Weighted clusters for the SU(3) Heisenberg model on a bond-depleted face-centred cubic lattice, J = (1, 0.4, 0.3)

SU(3) spins, each with three colours, sit on an infinite face-centred cubic lattice with 1/4 of its bonds removed. Its 3D cell has four sites (A, B1 to B3), and B1(1,−1,0) is B1 shifted by (1,−1,0) cells. Each cell's 18 bonds form three symmetry classes:
class 1, J₁ = 1: A–B1, A–B1(1,−1,0), A–B2, A–B2(0,−1,−1), A–B3, A–B3(1,0,−1) (making separate nets)
class 2, J₂ = 0.4: A–B1(1,0,0), A–B1(0,−1,0), A–B2(0,−1,0), A–B2(0,0,−1), A–B3(1,0,0), A–B3(0,0,−1) (making sheets)
class 3, J₃ = 0.3: B1–B2, B1–B2(−1,0,−1), B1–B3, B1–B3(0,1,−1), B2–B3, B2–B3(1,1,0) (making sheets)
H = Σ J Pᵢⱼ counts each bond once. Pᵢⱼ swaps two sites' colours. Bound the ground-state energy per site, e.

Bounds are rounded outwards (lower ones down, upper ones up). Unless stated otherwise, gaps and percentages come from the printed numbers.

Let p₁, p₂, p₃ be the means of ⟨P⟩ over each class. Then e = 1.5 p₁ + 0.6 p₂ + 0.45 p₃. The contents of Young diagrams with at most three rows show 6p₁ ≥ −2 on a six-arm star (A, B1, B2, B3, B1(1,−1,0), B2(0,−1,−1), B3(1,0,−1)), 2p₁ + 2p₂ + 4p₃ ≥ −2 on an eight-arm star and 6p₁ + 6p₂ ≥ −2 on a twelve-arm star. Multiplying by 0.15, 0.1125 and 0.0625 and summing gives e ≥ −0.6500.

Any state bounds e from above. These repeat a unit along the given cell vectors, perhaps with commuting or disjoint gates on top, so that interval arithmetic can evaluate them on the infinite lattice.
optimized unit | repeated by | e ≤
four unentangled spins | (1,0,0) (0,1,0) (0,0,1) | 0.1125 + 10⁻⁶
two 9-site and one 6-site cluster | (1,2,−1) (1,0,1) (1,−1,−1) | −0.1345
two 9-site and one 6-site cluster joined by six 3-site and one 2-site gate | (1,2,−1) (1,0,1) (1,−1,−1) | −0.2050

For Anderson's cluster bound, spread one cell's total couplings, 6 for p₁, 2.4 for p₂ and 1.8 for p₃, over the matching terms in a cluster, to make an operator W. Averaged over its symmetry copies, ⟨W⟩ = 4e in the ground state, so e ≥ λ/4 for its lowest eigenvalue λ. The weights can be tuned, and other terms added with weights that cancel over equivalent places, since neither changes that average. These are five of 38 clusters tried with tuned weights, each the best trade-off of bound and simplicity in its size range, except IV, picked as a weaker contrast:
I, A with five of its twelve neighbours: A, B1, B2, B3, B2(0,−1,0), B3(1,0,0)
II, a triangle with five of its 19 neighbours: A, B1, B2, B3, A(0,1,0), B3(1,0,−1), B1(1,0,0), B2(0,0,−1)
III, a triangle with six of its 18 neighbours: B1, B2, A(0,1,0), A, B3, B3(1,1,−1), B1(1,0,0), B2(0,0,−1), B3(0,1,0)
IV, a class-3 triangle with three of its 13 neighbours and three further sites: B1, B2, B3, A(−1,0,0), A(0,1,0), A(0,0,1), B1(0,0,1), B2(−1,0,0), B3(0,1,0)
V, a triangle with eight of its 18 neighbours: B1, B2, A(0,1,0), A, B3, B3(1,1,−1), B1(1,0,0), B2(0,0,−1), B3(0,1,0), B1(0,1,0), B2(0,1,0)

The table has certified lower bounds on e, with the number of free weights in brackets. The gap is from a row's best bound to the best trial state's energy, relative to 1.0550, that state's depth below the infinite-temperature energy 0.85.
cluster | sites | bonds by class | equal weights | tuned weights | added pair terms | added three-site terms | gap | seconds
I | 6 | 3+2+4 | −1.0144 | −0.9243 (3) | none free | −0.9240 (5) | 68% | 0.1
II | 8 | 6+4+4 | −1.0048 | −0.7206 (6) | −0.7206 (7) | −0.7130 (15) | 48% | 0.6
III | 9 | 7+4+6 | −0.8027 | −0.7191 (8) | −0.7122 (11) | −0.7058 (30) | 47% | 2
IV | 9 | 3+6+6 | −1.6656 | −1.6652 (1) | none free | −1.6324 (4) | 135% | 0.6
V | 11 | 9+4+9 | −0.6379 | −0.5295 (11) | −0.5280 (19) | not run | 31% | 21
On V, tuned weights close 25% of the gap from −0.6379 and added pair terms 0.35%. The 8 sites of II beat the 9 of IV by 0.9194.

Number the sites of V from 1 to 11. Each row's terms share its weight evenly.
for | terms | equal weight | mean in a ground state of that W | tuned weight
p₁ | 1–4, 2–4 | 4/3 | −0.366 | 0.0711
p₁ | 3–6 | 2/3 | −0.321 | 1.0016
p₁ | 3–7, 3–8 | 4/3 | −0.228 | 1.9731
p₁ | 3–9 | 2/3 | −0.328 | 0.9792
p₁ | 3–10, 3–11 | 4/3 | −0.291 | 1.9583
p₁ | 4–5 | 2/3 | −0.923 | 0.0167
p₂ | 1–3, 2–3 | 1.2 | −0.131 | 2.3143
p₂ | 4–7, 4–8 | 1.2 | −0.155 | 0.0857
p₃ | 1–2 | 0.2 | 1.000 | −0.0036
p₃ | 1–5, 2–5 | 0.4 | −0.477 | 0.0198
p₃ | 6–7, 6–8 | 0.4 | −0.473 | 0.6151
p₃ | 7–8 | 0.2 | 1.000 | 0.3033
p₃ | 9–10, 9–11 | 0.4 | 0.406 | 0.5769
p₃ | 10–11 | 0.2 | −0.813 | 0.2885
Equal weights let p₁ be −0.923 on 4–5 but −0.228 on the equivalent 3–7. Tuning gives these two terms the weights 0.017 and 0.99, and both means become −0.190 in a mixture of the tuned W's lowest states. For the Young diagrams [5,3,3], [5,4,2], [4,4,3], [6,3,2], [5,5,1], W's lowest levels are −2.1178, −2.1178, −2.1178, −2.1174, −2.0784, and no other sector goes below the least of them. With these rounded weights, interval Cholesky factorization proves W ≥ −2.1179, so e ≥ −0.5295.

That optimum still tells apart operators that the lattice makes equivalent. Added terms equalize the sets (a) and (b) in turn, each the best of up to four tried, using three of the eight further free weights.
set | added terms | mean just before its turn | weight
(a) | P on 3–5 | 0.334 | 0.046
(a) | P on 4–6 | 0.120 | −0.046
(b) | P on 1–6, 2–6 | 0.454 | 0.009
(b) | P on 1–11, 2–10 | 0.309 | 0
(b) | P on 5–7, 5–8 | 0.374 | −0.009
The 14 earlier weights are now 0.115, 1.004, 1.96, 0.971, 1.941, 0.009, 2.319, 0.081, 0.022, 0.072, 0.578, 0.276, 0.568, 0.284. With this rounding, W ≥ −2.1129, so e ≥ −0.5283, a gain of 0.0012. With unrounded weights, the two steps bring 91% and 9% of the gain. The table's −0.5280 comes from a separate certificate, with all 19 free weights tuned to seven decimals.

The best lower bound is the table's entry for V with added pair terms, whose certificate isn't printed. So −0.5280 ≤ e ≤ −0.2050, which is 0.3175 to 0.6405 below the unentangled state's 0.1125.
uncertified mean | optimum of cluster V | best trial state | difference × coefficient in e
p₁ | −0.1876 | −0.2212 | −0.0504
p₂ | −0.3596 | 0.1486 | 0.3049
p₃ | −0.0684 | 0.0836 | 0.0684
The last column adds up to 0.3229, which differs from cluster V's gap of 0.3230 owing to rounding.

Retuning cluster III, without added terms, at other values of J₃ gives these bounds, beside its uncertified means:
J₃ | e ≥ | p₁ | p₂ | p₃
−0.3 | −1.1060 | −0.33 | −0.31 | 0.96
−0.1 | −0.8220 | −0.32 | −0.34 | 0.92
0.1 | −0.7175 | −0.42 | −0.15 | 0.0001
0.5 | −0.7803 | −0.28 | −0.26 | −0.27
0.7 | −0.8718 | −0.24 | −0.26 | −0.35
1.1 | −1.1395 | −0.12 | −0.23 | −0.50
Used as a trial state at another J₃, the original ground state has energy e + (1.5 p₃)(J₃ − 0.3), which can't be below that row's bound. Since e ≤ −0.2050, J₃ = 1.1 gives p₃ ≥ (−1.1395 + 0.2050)/1.2 ≥ −0.779.